Young-diagram inequalities for the SU(3) bond-alternating chain

For each n ∈ ℤ, the sites aₙ and bₙ have three states (colours), P swaps two sites, and

H = Σₙ [4 P(aₙ, bₙ) + P(bₙ, aₙ₊₁)].

Bound the ground-state energy per cell, e, in exact rationals.

Bounds and percentage ranges are rounded outwards (lower ends down, upper ends up). The gap and percentages come from the printed bounds.

Averaged over n, let x = ⟨P(aₙ, bₙ)⟩ and y = ⟨P(bₙ, aₙ₊₁)⟩, so that e = 4x + y. A block here is two groups of sites, with one coupling inside each and one between them. The sum P(A) of all swaps in a group equals Σ(column − row) over the boxes of its Young diagram, which has at most three rows and is written by row lengths. The swaps across are P(A; B) = P(A ∪ B) − P(A) − P(B), and α⊗β → γ gives the diagrams of A, B and A ∪ B. A block's lowest level, averaged over its images under the lattice's symmetries, is a linear inequality on the means, and a linear program combines these.

Single bonds give x ≥ −1 and y ≥ −1, so e ≥ −4 − 1 = −5. Such blocks of three, four, five or six gain nothing in x and y alone.

Bring in the uncoupled p = ⟨P(aₙ, aₙ₊₁) + P(bₙ, bₙ₊₁)⟩/2, which must cancel in the end:
- 2P(a₁, a₂; b₁) − P(a₁, a₂) is least for [11]⊗[1] → [111], at 2(−3 + 1) − (−1) = −3, tied with [2]⊗[1] → [21], so 2x + 2y − p ≥ −3.
- P(a₁, b₂; b₁, a₂) is least for [11]⊗[2] → [211], at −2 + 1 − 1 = −2, tied with [2]⊗[11] → [211] and [2]⊗[2] → [22], so x + p ≥ −1.
Then e = (5/2)x + (1/2)(2x + 2y − p) + (1/2)(x + p) ≥ −5/2 − 3/2 − 1/2 = −9/2 = −4.5. An optimal point is x = −1, y = −1/2, p = 0.

All two-group blocks of up to six among seven consecutive sites (ordered a₁, b₁, a₂, …), with 9 unknowns, stay at −9/2. The uncoupled p was picked with hindsight, by trying subsets of the means in this program's certificate.

From above, take products of antisymmetrized blocks. A swap is −1 inside one, and between blocks its mean is the chance of equal colours. Periods of 1, 2, 3 and 4 cells were searched.
- Single sites, repeated every cell: give colour 1 to a₁ and colour 2 to b₁. Then x = 0 and y = 0, so e ≤ 0.
- Pairs, repeated every two cells: antisymmetrize a₁b₁ in colours {1, 2} and a₂b₂ in colours {1, 3}. Then x = −1 and y = 1/4, so e ≤ −15/4 = −3.75.
- Up to three sites: nothing lower was found.

Numerically, weighted clusters of 9 sites certify e ≥ −4.136 (1 s), and a matrix-product state of bond dimension 32 certifies e ≤ −4.079 (2 s). The gap between the rational bounds −9/2 and −15/4 is 0.750, about 13% of the best upper bound's depth below the infinite-temperature energy of 5/3. By the numerical bounds, the rational lower bound's own error is 48 to 57% of that gap.

The matrix-product state has x = −0.963, y = −0.227 and p = 0.073 (uncertified). Its excess over −9/2 is the sum of each inequality's slack times its multiplier:

inequality | slack | multiplier | product
x ≥ −1 | 0.037 | 5/2 | 0.093
2x + 2y − p ≥ −3 | 0.547 | 1/2 | 0.274
x + p ≥ −1 | 0.110 | 1/2 | 0.055

These products, from the rounded means, add up to 0.422.